The one-dimensional soft-Coulomb model of [He–Be–H]³⁺

Four electrons on a continuous line repel by w(r) = 1/√(r² + 2.25), in atomic units. Fixed nuclei of charges 2, 4 and 1 at x = −3.5, 0.5 and 3.5 attract each with v(x) = −2/√((x + 3.5)² + 2.25) − 4/√((x − 0.5)² + 2.25) − 1/√((x − 3.5)² + 2.25). E is the lowest singlet, and E′ the lowest triplet. Nuclear repulsion is not included.

Bounds, including those on v and orbital energies, are rounded outwards (lower ones down, upper ones up). Gaps come from the printed numbers.

Cutting the line at ±11 with Neumann conditions can only lower E, and v ≥ −0.675 outside. With one, two, three or four electrons out there, their repulsion dropped and the rest bounded as below, the energy is at least −7.190 − 0.675 = −7.865, −5.492 − 2 × 0.675 = −6.842, −3.017 − 3 × 0.675 = −5.042 or −4 × 0.675 = −2.700. So a lower bound for |x| < 11 holds on the whole line, up to −7.865.

At the nuclei, v(−3.5) = −4/3 − 4/√18.25 − 1/√51.25 = −2.409, v(0.5) = −2/√18.25 − 8/3 − 1/√11.25 = −3.433 and v(3.5) = −2/√51.25 − 4/√11.25 − 2/3 = −2.139. Inside the cuts, orbitals 1 to 4 have energies of at least −3.017, −2.418, −2.132, −1.819. Dropping w gives E ≥ −2 × 3.017 − 2 × 2.418 = −10.870.

A preliminary trial state gives E ≤ −8.49. Bazley's inequality w ≥ P[P(w + c)⁻¹P]⁻¹P − c holds for any projection P and shift c > 0. If P keeps the orbital products with energy under the cutoff −8.49 + 6c, all others stay at or above −8.49, and a finite matrix gives the bound. Projected singly, the pairs in the orbitals (1,1,2,2), even or odd under exchange, would trade means for harmonic means:
pair | number | ⟨w⟩ | 1/⟨1/(w + 0.02)⟩ − 0.02
(1,1) even | 1 | 0.553 | 0.528
(1,2) odd | 3 | 0.432 − 0.051 ≈ 0.381 | 0.349
(1,2) even | 1 | 0.432 + 0.051 ≈ 0.483 | 0.434
(2,2) even | 1 | 0.420 | 0.351
First order is about −10.870 + 0.553 + 3 × 0.381 + 0.483 + 0.420 ≈ −8.271. The cutoff −8.37 keeps 70 singlets and gives −8.500. The best trial state's main configurations in the first eight orbitals have these uncertified weights.
orbitals | energy | in that matrix's lowest state | in the best trial state
(1,1,2,2) | −2 × 3.017 − 2 × 2.418 = −10.870 | 0.6178 | 0.6158
(1,1,2,4) | −2 × 3.017 − 2.418 − 1.819 = −10.271 | 0.1666 | 0.1667
(1,1,2,3) | −2 × 3.017 − 2.418 − 2.132 = −10.584 | 0.1371 | 0.1375
(1,2,2,3) | −3.017 − 2 × 2.418 − 2.132 = −9.985 | 0.0288 | 0.0296
(1,1,3,3) | −2 × 3.017 − 2 × 2.132 = −10.298 | 0.0227 | 0.0222
(1,1,3,4) | −2 × 3.017 − 2.132 − 1.819 = −9.985 | 0.0062 | 0.0063
(1,2,3,3) | −3.017 − 2.418 − 2 × 2.132 = −9.699 | 0.0047 | 0.0049
all others | – | 0.0161 | 0.0170

Rayleigh–Ritz with walls at ±11 gives upper bounds, and gaps are relative to w's effect, 2.38.
c | cutoff | Neumann states | lower | upper | gap | time
0.02 | −8.37 | 70 | −8.4993 | −8.4940 | 0.22% | 60 ms
0.15 | −7.59 | 176 | −8.4961 | −8.4943 | 0.076% | 0.097 s
0.3 | −6.69 | 434 | −8.49506 | −8.49450 | 0.024% | 0.30 s
0.5 | −5.49 | 1147 | −8.49473 | −8.49455 | 0.0076% | 1.1 s
So −8.49473 ≤ E ≤ −8.49455. Removing electrons in turn (the least spin is lowest, by Lieb–Mattis) leaves [He–Be–H]⁴⁺ in [−7.18992, −7.18976], costing 1.30463 to 1.30497, then [He–Be–H]⁵⁺ in [−5.49103, −5.49102], costing 1.69873 to 1.69890, then [He–Be–H]⁶⁺ in [−3.01686, −3.01685], costing 2.47416 to 2.47418.

The same method encloses the other state.
state | bound without w (inside the cuts) | main orbitals and weight | lower | upper | minus E
lowest triplet | −10.584 | (1,1,2,3), 78% | −8.39415 | −8.39395 | [0.10040, 0.10078]

Moving the three nuclei gives:
spacings | nuclear repulsion | that plus E | E′ − E
3, 2 | 4w(2) + 8w(3) + 2w(5) = 4.3683 | [−4.93109, −4.93043] | [0.23080, 0.23226]
3.5, 2.5 | 4w(2.5) + 8w(3.5) + 2w(6) = 3.7963 | [−5.07572, −5.07512] | [0.15766, 0.15900]
4, 3 | 4w(3) + 8w(4) + 2w(7) = 3.3446001 | [−5.15013, −5.14994] | [0.10040, 0.10078]
4.5, 3.5 | 4w(3.5) + 8w(4.5) + 2w(8) = 2.9827 | [−5.19074, −5.19015] | [0.05907, 0.06116]
5.5, 4.5 | 4w(4.5) + 8w(5.5) + 2w(10) = 2.4444 | [−5.2333, −5.2318] | [0.0192, 0.0221]
The total falls at each step outwards.